# Completing a square for each off-diagonal term: one O–F σ bond and one lone pair of hypofluorous acid with its F–O–H angle at 95°

Hypofluorous acid (FHO, SMILES OF), with its F–O–H angle set to 95°. Bond lengths in Å: O–F 1.38. We keep 4 electrons in 3 atom-centred combinations of RHF/cc-pVDZ orbitals, and freeze the other 14. They are 1 = sp(O→F), 2 = sp(F→O), 3 = p(O).

H = Σ h_pq E_pq + ½ Σ (pq|rs) (E_pq E_rs − δ_qr E_ps), where E_pq = a†_p↑ a_q↑ + a†_p↓ a_q↓. It is defined by these rounded integrals, in units of 10 millihartree, with h_pq = h_qp and (pq|rs) = (qp|rs) = (rs|pq). Any others are zero.
h11 = −267, h22 = −230, h33 = −246, h12 = −39
(11|11) = 91, (11|22) = 50, (11|33) = 76, (22|22) = 106, (22|33) = 40, (33|33) = 80
(12|12) = 1, (13|13) = 5
(11|12) = 1, (22|12) = 1

Proved bounds are rounded outwards, the gaps between them come from the printed numbers, and a number after “at most” is rounded up. Means, estimates and other approximate numbers below are rounded one at a time, so a list of them can miss its exact total in the last digit, and one that shows as zero may just be small. The bounds and gains that are used to compare choices come from unrounded coefficients, so a proof with rounded ones can differ from them. Choices that are combined are tuned again together, so their gains do not simply add.

The aim is to bound the lowest energy E with two up and two down electrons from below, by using the Cauchy–Schwarz inequality to trade every term that moves electrons for terms that only count them.

## A trial state

H is small enough to diagonalize numerically, so we use the ground state and its energy to choose a short trial state, allowing up to nine configurations and 30 determinants in all. For an upper bound, mix these configurations, where |↑↓2⟩ means a†_1↑ a†_2↓ a†_3↑ a†_3↓ acting on the vacuum, and so on:
φ1 = |↑↓2⟩ − |↓↑2⟩
φ2 = |022⟩
φ3 = |202⟩
φ4 = |220⟩
The determinant |↑↓2⟩ has the energy −267 − 230 − 2·246 + 80 + 50 + 2·76 + 2·40 − 5 = −632. By the Slater–Condon rules, the lower triangle of ⟨φi|H + 632|φj⟩ is
φ1: 2
φ2: −76, 26
φ3: −76, 1, 71
φ4: 0, 5, 0, 33
Take ψ = 50 φ1 + 46 φ2 + 29 φ3 − 3 φ4. Then ⟨ψ|H + 632|ψ⟩ = −448688 and ⟨ψ|ψ⟩ = 7966, so E ≤ −632 − 448688/7966 ≤ −688.32.

## The terms to pay for

Write a1 = a_1↑ and b1 = a_1↓, x1 = a1†a1 and y1 = b1†b1 for their occupations, x1′ = 1 − x1, and so on. Let D be the part of H that is diagonal in these occupations. The ground state can be taken even or odd under reversing all spins. Then a term and its mirror image have the same mean, so we add their coefficients, and we average over each determinant and its mirror image. Measured from −632, D has the values
|2↑↓⟩ −1, |↑↓2⟩ 0, |↑2↓⟩ 20, |022⟩ 26, |220⟩ 33, |202⟩ 71

The amplitude of a single hop can depend on the other occupations. Wherever the hop can act, we can rewrite it by using x + x′ = 1 and the fixed numbers of electrons: the x′ add up to 1 and the y′ add up to 1. We choose the form whose pieces will be cheapest, which usually means factors that are rarely 1 in ψ:
a2†a1: −78 + 2 y1 + 2 y2 becomes −76 y1′ − 76 y2′ − 74 y3′

The rest of H is then Σ t (X + X†), with these terms.

| term | X | t | 2t ⟨X⟩ in ψ |
| --- | --- | --- | --- |
| 1 | a1†b2†b1a2 | 1 | 0.63 |
| 2 | a1†b3†b1a3 | 5 | 0.00 |
| 3 | a2†b2†b1a1 | 1 | 0.33 |
| 4 | a3†b3†b1a1 | 5 | −0.17 |
| 5 | y1′a2†a1 | −76 | −43.89 |
| 6 | y2′a2†a1 | −76 | −27.67 |
| 7 | y3′a2†a1 | −74 | 0.00 |

## Choosing how to factor each term

If X = ±A†B, and α and β are positive with αβ ≥ t², then
α A†A + β B†B + t (X + X†) = (αA ± tB)†(αA ± tB)/α + (β − t²/α) B†B ≥ 0.
So the term can be traded for −α A†A − β B†B, which is diagonal. In a state where these two have the means p and q, the best ratio is α/β = q/p, and the trade costs 2|t| √(pq). We want the factoring with the smallest pq, among those with at most two fermion operators in each factor. To estimate p and q, use ψ, adding 0.001 to the probability of every determinant, without normalizing again, so that none is free.

Term 1, a1†b2†b1a2:
(b2a1)†(b1a2): ⟨x1y2⟩ ≈ 0.319 and ⟨x2y1⟩ ≈ 0.319, which costs about 0.64
−(b1†a1)†(b2†a2): ⟨x1y1′⟩ ≈ 0.316 and ⟨x2y2′⟩ ≈ 0.316, which costs about 0.63
(a2†a1)†(b2†b1): ⟨x1x2′⟩ ≈ 0.422 and ⟨y1y2′⟩ ≈ 0.422, which costs about 0.84
(b1†b2)†(a1†a2): ⟨y1′y2⟩ ≈ 0.582 and ⟨x1′x2⟩ ≈ 0.582, which costs about 1.16
−(a2†b2)†(a1†b1): ⟨x2′y2⟩ ≈ 0.316 and ⟨x1′y1⟩ ≈ 0.316, which costs about 0.63
(a2†b1†)†(a1†b2†): ⟨x2′y1′⟩ ≈ 0.315 and ⟨x1′y2′⟩ ≈ 0.315, which costs about 0.63
Take (a2†b1†)†(a1†b2†).

Term 4, a3†b3†b1a1:
(b3a3)†(b1a1): ⟨x3y3⟩ ≈ 1.0029 and ⟨x1y1⟩ ≈ 0.1107, which costs about 3.33
−(b1†a3)†(b3†a1): ⟨x3y1′⟩ ≈ 0.58146 and ⟨x1y3′⟩ ≈ 0.00313, which costs about 0.43
(a1†a3)†(b3†b1): ⟨x1′x3⟩ ≈ 0.5825 and ⟨y1y3′⟩ ≈ 0.0041, which costs about 0.49
(b1†b3)†(a3†a1): ⟨y1′y3⟩ ≈ 0.5825 and ⟨x1x3′⟩ ≈ 0.0041, which costs about 0.49
−(a1†b3)†(a3†b1): ⟨x1′y3⟩ ≈ 0.58146 and ⟨x3′y1⟩ ≈ 0.00313, which costs about 0.43
(a1†b1†)†(a3†b3†): ⟨x1′y1′⟩ ≈ 0.2666 and ⟨x3′y3′⟩ ≈ 0.0021, which costs about 0.24
Take (a1†b1†)†(a3†b3†).

Term 5, y1′a2†a1:
(b1†a2)†(b1†a1): ⟨x2y1′⟩ ≈ 0.2676 and ⟨x1y1′⟩ ≈ 0.3158, which costs about 44.19
−(a1†b1†)†(a2†b1†): ⟨x1′y1′⟩ ≈ 0.26663 and ⟨x2′y1′⟩ ≈ 0.31483, which costs about 44.04
(y1′)†(a2†a1): ⟨y1′⟩ ≈ 0.5825 and ⟨x1x2′⟩ ≈ 0.4224, which costs about 75.40
(a1†a2)†(y1′): ⟨x1′x2⟩ ≈ 0.58246 and ⟨y1′⟩ ≈ 0.58246, which costs about 88.53
Take −(a1†b1†)†(a2†b1†).

Term 6, y2′a2†a1:
(b2†a2)†(b2†a1): ⟨x2y2′⟩ ≈ 0.3158 and ⟨x1y2′⟩ ≈ 0.1076, which costs about 28.02
−(a1†b2†)†(a2†b2†): ⟨x1′y2′⟩ ≈ 0.3148 and ⟨x2′y2′⟩ ≈ 0.1066, which costs about 27.84
(y2′)†(a2†a1): ⟨y2′⟩ ≈ 0.42241 and ⟨x1x2′⟩ ≈ 0.42241, which costs about 64.21
(a1†a2)†(y2′): ⟨x1′x2⟩ ≈ 0.5825 and ⟨y2′⟩ ≈ 0.4224, which costs about 75.40
Take −(a1†b2†)†(a2†b2†).

Term 7, y3′a2†a1:
(b3†a2)†(b3†a1): ⟨x2y3′⟩ ≈ 0.0031 and ⟨x1y3′⟩ ≈ 0.0031, which costs about 0.46
−(a1†b3†)†(a2†b3†): ⟨x1′y3′⟩ ≈ 0.001 and ⟨x2′y3′⟩ ≈ 0.001, which costs about 0.15
(y3′)†(a2†a1): ⟨y3′⟩ ≈ 0.00413 and ⟨x1x2′⟩ ≈ 0.42241, which costs about 6.18
(a1†a2)†(y3′): ⟨x1′x2⟩ ≈ 0.58246 and ⟨y3′⟩ ≈ 0.00413, which costs about 7.26
Take −(a1†b3†)†(a2†b3†).

## Balancing the squares

Factor the other terms by the same rule. The bound will be the lowest value of what is left of D, so no determinant may be lowered too far. Each proof is tuned with a small margin for rounding and a slight preference for small α and β, which can lower its bound a little. With the ratios that suit ψ, |202⟩ would be left at about −61.2. Shifting the ratios numerically, to make the lowest value as high as possible, gives these.

| term | t | X | α A†A | β B†B | slack in ψ |
| --- | --- | --- | --- | --- | --- |
| 1 | 1 | (a2†b1†)†(a1†b2†) | x2′y1′ | x1′y2′ | 1.26 |
| 2 | 5 | (a3†b1†)†(a1†b3†) | 5 x3′y1′ | 5 x1′y3′ | 0.00 |
| 3 | 1 | (a1†b1†)†(a2†b2†) | 0.67 x1′y1′ | 1.5 x2′y2′ | 0.67 |
| 4 | 5 | (a1†b1†)†(a3†b3†) | 0.28 x1′y1′ | 91 x3′y3′ | 0.00 |
| 5 | −76 | −(a1†b1†)†(a2†b1†) | 83.3 x1′y1′ | 69.34 x2′y1′ | 0.00 |
| 6 | −76 | −(a1†b2†)†(a2†b2†) | 45.49 x1′y2′ | 127 x2′y2′ | 0.02 |
| 7 | −74 | −(a1†b3†)†(a2†b3†) | 74 x1′y3′ | 74 x2′y3′ | 0.00 |

What is left of D is
|2↑↓⟩ −38, |↑↓2⟩ −58.415, |↑2↓⟩ −22, |022⟩ −58.25, |220⟩ −58, |202⟩ −57.5
Its lowest value gives E ≥ −632 − 58.415 = −690.415. That is at most 2.10 below the upper bound. The slacks in the table account for 1.95, and determinants that are left above the lowest for 0.14. Rounding accounts for the remaining 0.01.

## Looking for better squares

No ratios can do much better with these squares, because they can't rule out a mixture of determinants with about these probabilities, each including its mirror image, in which the terms lower the energy by as much as the squares allow:
|↑↓2⟩ 0.627, |022⟩ 0.261, |220⟩ 0.00078, |202⟩ 0.111
These are rounded, and any under 0.000001 are left out, so they may not add up to exactly 1.

A new square can help only if it rules that mixture out.
- Another factoring can help only if its pq is smaller for the mixture.
- Putting 1 = a†a + aa† between A† and B, for any spin orbital, gives factors with one more fermion operator, which lower fewer determinants.
- A square of two products lets its term lower the energy, whatever its sign in ψ. If the term doesn't really lower the energy, add a third product that cancels the other two on ψ. Its cross terms change other terms' coefficients.

For each term, we scan all the other factorings, and all the ways to insert 1 just once in its present factoring, to find which cost least for the mixture. We also scan the terms' factors for a third product that cancels well. The candidates are the most promising few of each kind, judged by their costs and by the terms' signs in ψ.

With the best unrounded ratios, the squares so far give about −690.26. Here are the candidates that the scan picks, with costs from the unrounded probabilities, and each with the rise from that when all the ratios are balanced again (computed, not proved).
1. Factor some of term 1 as −(b1†a1)†(b2†a2). Its cost for the mixture goes from 0.63 to 0.63. Rise: 0.00.
2. Square a2†b1† + a1†b2† + 2.2 a1†b1† for term 1. That term's full cost for the mixture is 0.63, and it contributes 0.63 in ψ. Rise: 1.24.
3. Factor some of term 3 as −(b1†a2)†(b2†a1). Its cost for the mixture goes from 0.34 to 0.34. Rise: 0.00.
4. Square a1†b1† + a2†b1† − 0.08 a1†b2† for term 5. That term's full cost for the mixture is 43.48, and it contributes −43.89 in ψ. Rise: 0.00.
5. Square a1†b2† + a2†b2† + 0.46 a1†b1† for term 6. That term's full cost for the mixture is 28.37, and it contributes −27.67 in ψ. Rise: 0.67.
We add them in turn, largest rise first, and keep up to four that each gain more than 0.03 plus 6% of the gap to the upper bound, both alone and on top of those already kept. If together they close less than 15% of that gap, we keep none.
Take candidates 2 and 5, for a bound of about −688.33.

We scan again, and try four candidates, but none raises the bound by as much as 0.01 (computed, not proved).

## The improved proof

With |A|² = A†A, subtract
4.1|a2†b1† + a1†b2† + 2.2 a1†b1†|², which takes 4.1 x2′y1′ + 4.1 x1′y2′ + 19.844 x1′y1′ from D
39.9|a1†b2† + a2†b2† + 0.46 a1†b1†|², which takes 39.9 x1′y2′ + 39.9 x2′y2′ + 8.44284 x1′y1′ from D
That leaves t = −3.1 for term 1, t = −17.354 for term 3, t = −39.606 for term 5 and t = −36.1 for term 6.

| term | t | X | α A†A | β B†B | slack in ψ |
| --- | --- | --- | --- | --- | --- |
| 1 | −3.1 | (a2†b1†)†(a1†b2†) | 3.1 x2′y1′ | 3.1 x1′y2′ | 0.00 |
| 2 | 5 | (a3†b1†)†(a1†b3†) | 5 x3′y1′ | 5 x1′y3′ | 0.00 |
| 3 | −17.354 | (a1†b1†)†(a2†b2†) | 11.2 x1′y1′ | 26.9 x2′y2′ | 0.00 |
| 4 | 5 | (a1†b1†)†(a3†b3†) | 0.29 x1′y1′ | 89 x3′y3′ | 0.00 |
| 5 | −39.606 | −(a1†b1†)†(a2†b1†) | 42.5 x1′y1′ | 36.91 x2′y1′ | 0.00 |
| 6 | −36.1 | −(a1†b2†)†(a2†b2†) | 21.65 x1′y2′ | 60.2 x2′y2′ | 0.01 |
| 7 | −74 | −(a1†b3†)†(a2†b3†) | 74 x1′y3′ | 74 x2′y3′ | 0.00 |

What is left of D is
|2↑↓⟩ −38, |↑↓2⟩ −56.43, |↑2↓⟩ −22, |022⟩ −56.27684, |220⟩ −56, |202⟩ −56
Its lowest value gives E ≥ −632 − 56.43 = −688.43. That is at most 0.11 below the upper bound. The slacks in the table account for 0.01, the squares of three products for 0.00, and determinants that are left above the lowest for 0.09. Rounding accounts for the remaining 0.01.

## Result

So −688.43 ≤ E ≤ −688.32 is proved for this Hamiltonian. The window is 0.11 wide (about 1.1 millihartree), against the 55.32 by which the upper bound lies below the lowest determinant. Diagonalizing in floating point gives E ≈ −688.33, which isn't part of the proof.

# The same method for one O–F σ bond and one lone pair of hypofluorous acid with its F–O–H angle at 180°

Hypofluorous acid (FHO, SMILES OF), with its F–O–H angle set to 180°. Bond lengths in Å: O–F 1.39. We keep 4 electrons in 3 atom-centred combinations of RHF/cc-pVDZ orbitals, and freeze the other 14. They are 1 = sp(O→F), 2 = sp(F→O), 3 = p(O).

H = Σ h_pq E_pq + ½ Σ (pq|rs) (E_pq E_rs − δ_qr E_ps), where E_pq = a†_p↑ a_q↑ + a†_p↓ a_q↓. It is defined by these rounded integrals, in units of 10 millihartree, with h_pq = h_qp and (pq|rs) = (qp|rs) = (rs|pq). Any others are zero.
h11 = −271, h22 = −209, h33 = −238, h12 = −36
(11|11) = 94, (11|22) = 50, (11|33) = 75, (22|22) = 103, (22|33) = 39, (33|33) = 78
(12|12) = 1, (13|13) = 6
(11|12) = −1, (22|12) = −3, (33|12) = −1

The aim is to bound the lowest energy E with two up and two down electrons from below, by using the Cauchy–Schwarz inequality to trade every term that moves electrons for terms that only count them.

## A trial state

H is small enough to diagonalize numerically, so we use the ground state and its energy to choose a short trial state, allowing up to nine configurations and 30 determinants in all. For an upper bound, mix these configurations, where |↑↓2⟩ means a†_1↑ a†_2↓ a†_3↑ a†_3↓ acting on the vacuum, and so on:
φ1 = |↑↓2⟩ − |↓↑2⟩
φ2 = |022⟩
φ3 = |202⟩
φ4 = |220⟩
The determinant |↑↓2⟩ has the energy −271 − 209 − 2·238 + 78 + 50 + 2·75 + 2·39 − 6 = −606. By the Slater–Condon rules, the lower triangle of ⟨φi|H + 606|φj⟩ is
φ1: 2
φ2: −82, 49
φ3: −78, 1, 48
φ4: 0, 6, 0, 41
Take ψ = 50 φ1 + 38 φ2 + 36 φ3 − 2 φ4. Then ⟨ψ|H + 606|ψ⟩ = −452448 and ⟨ψ|ψ⟩ = 7744, so E ≤ −606 − 452448/7744 ≤ −664.42.

## The terms to pay for

The ground state can be taken even or odd under reversing all spins. Then a term and its mirror image have the same mean, so we add their coefficients, and we average over each determinant and its mirror image. Measured from −606, D has the values
|2↑↓⟩ −7, |↑↓2⟩ 0, |↑2↓⟩ 34, |220⟩ 41, |202⟩ 48, |022⟩ 49

The amplitude of a single hop can depend on the other occupations. Wherever the hop can act, we can rewrite it by using x + x′ = 1 and the fixed numbers of electrons: the x′ add up to 1 and the y′ add up to 1. We choose the form whose pieces will be cheapest, which usually means factors that are rarely 1 in ψ:
a2†a1: −72 − 2 y1 − 6 y2 − 2 x3 − 2 y3 becomes −82 y1′ − 78 y2′ − 82 y3′

The rest of H is then Σ t (X + X†), with these terms.

| term | X | t | 2t ⟨X⟩ in ψ |
| --- | --- | --- | --- |
| 1 | a1†b2†b1a2 | 1 | 0.65 |
| 2 | a1†b3†b1a3 | 6 | 0.00 |
| 3 | a2†b2†b1a1 | 1 | 0.35 |
| 4 | a3†b3†b1a1 | 6 | −0.12 |
| 5 | y1′a2†a1 | −82 | −40.24 |
| 6 | y2′a2†a1 | −78 | −36.26 |
| 7 | y3′a2†a1 | −82 | 0.00 |

## Choosing how to factor each term

Term 1, a1†b2†b1a2:
(b2a1)†(b1a2): ⟨x1y2⟩ ≈ 0.327 and ⟨x2y1⟩ ≈ 0.327, which costs about 0.65
−(b1†a1)†(b2†a2): ⟨x1y1′⟩ ≈ 0.325 and ⟨x2y2′⟩ ≈ 0.325, which costs about 0.65
(a2†a1)†(b2†b1): ⟨x1x2′⟩ ≈ 0.493 and ⟨y1y2′⟩ ≈ 0.493, which costs about 0.99
(b1†b2)†(a1†a2): ⟨y1′y2⟩ ≈ 0.512 and ⟨x1′x2⟩ ≈ 0.512, which costs about 1.02
−(a2†b2)†(a1†b1): ⟨x2′y2⟩ ≈ 0.325 and ⟨x1′y1⟩ ≈ 0.325, which costs about 0.65
(a2†b1†)†(a1†b2†): ⟨x2′y1′⟩ ≈ 0.324 and ⟨x1′y2′⟩ ≈ 0.324, which costs about 0.65
Take (a2†b1†)†(a1†b2†).

Term 4, a3†b3†b1a1:
(b3a3)†(b1a1): ⟨x3y3⟩ ≈ 1.003 and ⟨x1y1⟩ ≈ 0.172, which costs about 4.98
−(b1†a3)†(b3†a1): ⟨x3y1′⟩ ≈ 0.5113 and ⟨x1y3′⟩ ≈ 0.0025, which costs about 0.43
(a1†a3)†(b3†b1): ⟨x1′x3⟩ ≈ 0.5123 and ⟨y1y3′⟩ ≈ 0.0035, which costs about 0.51
(b1†b3)†(a3†a1): ⟨y1′y3⟩ ≈ 0.5123 and ⟨x1x3′⟩ ≈ 0.0035, which costs about 0.51
−(a1†b3)†(a3†b1): ⟨x1′y3⟩ ≈ 0.5113 and ⟨x3′y1⟩ ≈ 0.0025, which costs about 0.43
(a1†b1†)†(a3†b3†): ⟨x1′y1′⟩ ≈ 0.1875 and ⟨x3′y3′⟩ ≈ 0.0015, which costs about 0.20
Take (a1†b1†)†(a3†b3†).

Term 5, y1′a2†a1:
(b1†a2)†(b1†a1): ⟨x2y1′⟩ ≈ 0.1885 and ⟨x1y1′⟩ ≈ 0.3248, which costs about 40.58
−(a1†b1†)†(a2†b1†): ⟨x1′y1′⟩ ≈ 0.1875 and ⟨x2′y1′⟩ ≈ 0.3238, which costs about 40.41
(y1′)†(a2†a1): ⟨y1′⟩ ≈ 0.512298 and ⟨x1x2′⟩ ≈ 0.493186, which costs about 82.43
(a1†a2)†(y1′): ⟨x1′x2⟩ ≈ 0.5123 and ⟨y1′⟩ ≈ 0.5123, which costs about 84.02
Take −(a1†b1†)†(a2†b1†).

Term 6, y2′a2†a1:
(b2†a2)†(b2†a1): ⟨x2y2′⟩ ≈ 0.3248 and ⟨x1y2′⟩ ≈ 0.1694, which costs about 36.59
−(a1†b2†)†(a2†b2†): ⟨x1′y2′⟩ ≈ 0.323831 and ⟨x2′y2′⟩ ≈ 0.168355, which costs about 36.42
(y2′)†(a2†a1): ⟨y2′⟩ ≈ 0.4932 and ⟨x1x2′⟩ ≈ 0.4932, which costs about 76.94
(a1†a2)†(y2′): ⟨x1′x2⟩ ≈ 0.5123 and ⟨y2′⟩ ≈ 0.4932, which costs about 78.41
Take −(a1†b2†)†(a2†b2†).

Term 7, y3′a2†a1:
(b3†a2)†(b3†a1): ⟨x2y3′⟩ ≈ 0.0025 and ⟨x1y3′⟩ ≈ 0.0025, which costs about 0.41
−(a1†b3†)†(a2†b3†): ⟨x1′y3′⟩ ≈ 0.001 and ⟨x2′y3′⟩ ≈ 0.001, which costs about 0.16
(y3′)†(a2†a1): ⟨y3′⟩ ≈ 0.00352 and ⟨x1x2′⟩ ≈ 0.49319, which costs about 6.83
(a1†a2)†(y3′): ⟨x1′x2⟩ ≈ 0.51230 and ⟨y3′⟩ ≈ 0.00352, which costs about 6.96
Take −(a1†b3†)†(a2†b3†).

## Balancing the squares

Factor the other terms by the same rule. With the ratios that suit ψ, |202⟩ would be left at about −61.2. Shifting the ratios numerically, to make the lowest value as high as possible, gives these.

| term | t | X | α A†A | β B†B | slack in ψ |
| --- | --- | --- | --- | --- | --- |
| 1 | 1 | (a2†b1†)†(a1†b2†) | x2′y1′ | x1′y2′ | 1.29 |
| 2 | 6 | (a3†b1†)†(a1†b3†) | 6 x3′y1′ | 6 x1′y3′ | 0.00 |
| 3 | 1 | (a1†b1†)†(a2†b2†) | 0.97 x1′y1′ | 1.04 x2′y2′ | 0.71 |
| 4 | 6 | (a1†b1†)†(a3†b3†) | 0.36 x1′y1′ | 101 x3′y3′ | 0.00 |
| 5 | −82 | −(a1†b1†)†(a2†b1†) | 108 x1′y1′ | 62.26 x2′y1′ | 0.00 |
| 6 | −78 | −(a1†b2†)†(a2†b2†) | 56.86 x1′y2′ | 107 x2′y2′ | 0.00 |
| 7 | −82 | −(a1†b3†)†(a2†b3†) | 82 x1′y3′ | 82 x2′y3′ | 0.00 |

What is left of D is
|2↑↓⟩ −48, |↑↓2⟩ −60.56, |↑2↓⟩ −13, |220⟩ −60, |202⟩ −60.04, |022⟩ −60.33
Its lowest value gives E ≥ −606 − 60.56 = −666.56. That is at most 2.14 below the upper bound. The slacks in the table account for 2.00, and determinants that are left above the lowest for 0.13. Rounding accounts for the remaining 0.01.

## Looking for better squares

No ratios can do much better with these squares, because they can't rule out a mixture of determinants with about these probabilities, each including its mirror image, in which the terms lower the energy by as much as the squares allow:
|↑↓2⟩ 0.644, |220⟩ 0.00065, |202⟩ 0.170, |022⟩ 0.185
These are rounded, and any under 0.000001 are left out, so they may not add up to exactly 1.

With the best unrounded ratios, the squares so far give about −666.43. Here are the candidates that the scan picks, with costs from the unrounded probabilities, and each with the rise from that when all the ratios are balanced again (computed, not proved).
1. Factor some of term 1 as −(b1†a1)†(b2†a2). Its cost for the mixture goes from 0.64 to 0.64. Rise: 0.00.
2. Square a2†b1† + a1†b2† + 2.6 a1†b1† for term 1. That term's full cost for the mixture is 0.64, and it contributes 0.65 in ψ. Rise: 1.29.
3. Factor some of term 3 as −(b1†a2)†(b2†a1). Its cost for the mixture goes from 0.35 to 0.35. Rise: 0.00.
4. Square a1†b1† + a2†b1† − 0.24 a1†b2† for term 5. That term's full cost for the mixture is 40.06, and it contributes −40.24 in ψ. Rise: 0.00.
5. Square a1†b2† + a2†b2† + 0.37 a1†b1† for term 6. That term's full cost for the mixture is 36.50, and it contributes −36.26 in ψ. Rise: 0.71.
Take candidates 2 and 5, for a bound of about −664.43.

We scan again, and try four candidates, but none raises the bound by as much as 0.01 (computed, not proved).

## The improved proof

With |A|² = A†A, subtract
10.5|a2†b1† + a1†b2† + 2.6 a1†b1†|², which takes 10.5 x2′y1′ + 10.5 x1′y2′ + 70.98 x1′y1′ from D
74.5|a1†b2† + a2†b2† + 0.37 a1†b1†|², which takes 74.5 x1′y2′ + 74.5 x2′y2′ + 10.19905 x1′y1′ from D
That leaves t = −9.5 for term 1, t = −26.565 for term 3, t = 0.165 for term 5 and t = −3.5 for term 6.

| term | t | X | α A†A | β B†B | slack in ψ |
| --- | --- | --- | --- | --- | --- |
| 1 | −9.5 | (a2†b1†)†(a1†b2†) | 9.5 x2′y1′ | 9.5 x1′y2′ | 0.00 |
| 2 | 6 | (a3†b1†)†(a1†b3†) | 6 x3′y1′ | 6 x1′y3′ | 0.00 |
| 3 | −26.565 | (a1†b1†)†(a2†b2†) | 25.76 x1′y1′ | 27.4 x2′y2′ | 0.00 |
| 4 | 6 | (a1†b1†)†(a3†b3†) | 0.37 x1′y1′ | 99 x3′y3′ | 0.00 |
| 5 | 0.165 | −(a1†b1†)†(a2†b1†) | 0.21 x1′y1′ | 0.13 x2′y1′ | 0.16 |
| 6 | −3.5 | −(a1†b2†)†(a2†b2†) | 2.67 x1′y2′ | 4.59 x2′y2′ | 0.00 |
| 7 | −82 | −(a1†b3†)†(a2†b3†) | 81.91 x1′y3′ | 82.1 x2′y3′ | 0.00 |

What is left of D is
|2↑↓⟩ −48.05, |↑↓2⟩ −58.65, |↑2↓⟩ −12.955, |220⟩ −58, |202⟩ −58.49, |022⟩ −58.51905
Its lowest value gives E ≥ −606 − 58.65 = −664.65. That is at most 0.23 below the upper bound. The slacks in the table account for 0.16, the squares of three products for 0.00, and determinants that are left above the lowest for 0.05. Rounding accounts for the remaining 0.02.

## Result

So −664.65 ≤ E ≤ −664.42 is proved for this Hamiltonian. The window is 0.23 wide (about 2.3 millihartree), against the 51.42 by which the upper bound lies below the lowest determinant. Diagonalizing in floating point gives E ≈ −664.43, which isn't part of the proof.